Moment hierarchy for the spin-1/2 anisotropic XY model in a field on a bond-depleted checkerboard lattice, J = (−1, 0.5, 1), η = 0.5, h = 2

Spins 1/2 with Pauli matrices X, Y, Z sit on an infinite checkerboard lattice with 1/6 of its bonds removed. Its 2D cell has four sites (A1 to A4), and A2(0,1) is A2 shifted by (0,1) cells. Each cell's ten bonds form three symmetry classes:
class 1, J₁ = −1: A1–A2(0,1), A1–A3(1,0), A2–A4(1,0), A3–A4(0,1) (making squares)
class 2, J₂ = 0.5: A1–A2, A1–A3, A2–A4, A3–A4 (making squares)
class 3, J₃ = 1: A1–A4, A2–A3 (making dimers)
H = Σ J (XᵢXⱼ + η YᵢYⱼ) − h Σ Zᵢ counts each bond once, with η = 0.5 and h = 2. Bound the ground-state energy per site, e.

Bounds and proved ranges are rounded outwards (lower ends down, upper ends up). Gaps and percentages come from the printed numbers.

Let x₁, x₂, x₃ be the means of ⟨XX⟩ over each class, y₁, y₂, y₃ those of ⟨YY⟩ over each class and m that of ⟨Z⟩ over the sites. Then e = −x₁ + 0.5 x₂ + 0.5 x₃ − 0.5 y₁ + 0.25 y₂ + 0.25 y₃ − 2m. Let each bond take the field 0.5 |J| from each end. One bond splits into blocks with ZZ = −1 and 1, with levels −1.5, 1.5, ±√1.25 in classes 1 and 3; −0.75, 0.75, ±√0.3125 in class 2. Term by term, e ≥ −(3/2) × 1.5 − 0.75 = −3.0000.

Any state bounds e from above. These repeat a unit along the given cell vectors, perhaps with commuting or disjoint gates on top, so that interval arithmetic can evaluate them on the infinite lattice.
optimized unit | repeated by | e ≤
eight unentangled spins | (1,0) (0,2) | −2.1666
eight spins with 20 commuting gates exp(−iθSᶻSᶻ), one a bond, in local axes | (1,0) (0,2) | −2.1672
one 16-site and one 8-site cluster | (2,−2) (1,2) | −2.1672
one 16-site and one 8-site cluster joined by six 4-site gates | (2,−2) (1,2) | −2.1674

The matrix ⟨P†Q⟩ over any list of operators is positive semidefinite in every state. A ground state averaged over symmetries keeps its energy, so entries can be equated under translations and 8 point operations, and many vanish or coincide by spin symmetries and time reversal. Optimizing over the remaining entries, or moments, is a semidefinite program, whose dual certificate is verified in interval arithmetic. The list is centred on A1, with 1 included, and reach is the sum of an operator's sites' distances from the centre, in bonds. For example, with A1, A2(0,1), A2, A4 as sites 0 to 3, the matrix's real part includes
P \ Q | X₀ | X₁ | X₂ | iZ₀Y₂ | iZ₀Y₃
X₀ | 1 | x₁ | x₂ | y₂ | y₃
X₁ | x₁ | 1 | ⟨X₁X₂⟩ | 0 | 0
X₂ | x₂ | ⟨X₁X₂⟩ | 1 | −⟨Z₀Z₂⟩ | 0
iZ₀Y₂ | y₂ | 0 | −⟨Z₀Z₂⟩ | 1 | y₂
iZ₀Y₃ | y₃ | 0 | 0 | y₂ | 1

rung | operators added (how many) | moments | e ≥ | relative gap to −2.1674 | seconds
1 | X, Y, Z to reach 1 (18); H's own bond strings to reach 1 (10) | 40 | −2.1963 | 1.3% | <0.1
2 | X, Y, Z to reach 2 (51); H's own bond strings to reach 2 (16) | 138 | −2.1953 | 1.3% | <0.1
3 | other Pauli strings on bonds to reach 2 (56) | 305 | −2.1822 | 0.68% | 0.1
4 | products of spins two steps apart to reach 2 (162) | 1332 | −2.1740 | 0.30% | 1
5 | X, Y, Z to reach 4 (162); H's own bond strings to reach 3 (44); other Pauli strings on bonds to reach 3 (154) | 4489 | −2.1704 | 0.14% | 31
Three-spin products live on connected triples.

Starting from rung 4's −2.1740, each group of operators is either dropped or extended by one shell, and the extensions' gains were used to choose rung 5:
operators | e ≥ if dropped | next reach (how many) | moments | e ≥ if extended
X, Y, Z | −2.1740 | 3 (99) | 1965 | −2.1723
H's own bond strings | −2.1740 | 3 (44) | 1790 | −2.1732
other Pauli strings on bonds | −2.1742 | 3 (154) | 2502 | −2.1723
products of spins two steps apart | −2.1822 | 3 (306) | 2271 | −2.1740
three-spin products | absent | 2 (270) | 1489 | −2.1738
Dropping products of spins two steps apart costs most, 0.0082 or 124% of that rung's gap. Adding other Pauli strings on bonds gained 0.0131 at first, but only 0.0002 of that is lost by dropping them now.

Rung 5 raises the −3.0000 found by hand to −2.1704, with a separate certificate that isn't printed. So −2.1704 ≤ e ≤ −2.1674. Diagonalizing 16 sites with periods (2,0) (0,2) gives an uncertified −2.1712, which the lower bound rules out for the infinite lattice. Minimizing and maximizing a mean under rung 4 and e ≤ −2.1674 bounds it too.
symmetry-averaged mean | rung 5, uncertified | best trial state | proved range
x₁ | 0.575 | 0.563 | 0.503 to 0.665
x₂ | 0.002 | 0.002 | −0.022 to 0.021
x₃ | −0.576 | −0.564 | not run
y₁ | 0.052 | 0.018 | not run
y₂ | −0.006 | −0.004 | not run
y₃ | −0.047 | −0.015 | not run
m | 0.635 | 0.654 | 0.553 to 0.681
XX on A1–A4(1,0) (2 steps) | 0.001 | not run | −0.027 to 0.026
XX on A1–A4(1,1) (2 steps) | 0.579 | not run | 0.497 to 0.671
XX on A1–A2(1,1) (3 steps) | 0.001 | not run | −0.029 to 0.027
XX on A1–A1(1,1) (3 steps) | −0.581 | not run | not run
XX on A1–A4(1,−1) (4 steps) | 0.583 | not run | not run

At other values of h, rung 4 and a state with commuting gates, its repeating unit and angles chosen afresh for each row, give these bounds, beside some of the rung's uncertified means:
h | e ≥ | e ≤ | relative gap | m | XX on A1–A4(1,0)
0.5 | −1.6055 | −1.5858 | 1.2% | 0.13 | −0.004
1 | −1.7117 | −1.6967 | 0.88% | 0.29 | −0.004
1.5 | −1.9028 | −1.8875 | 0.81% | 0.47 | −0.002
2.5 | −2.5707 | −2.5498 | 0.82% | 0.91 | −0.01
3 | −3.0458 | −3.0332 | 0.42% | 0.97 | −0.01
4 | −4.0295 | −4.0254 | 0.10% | 0.99 | −0.01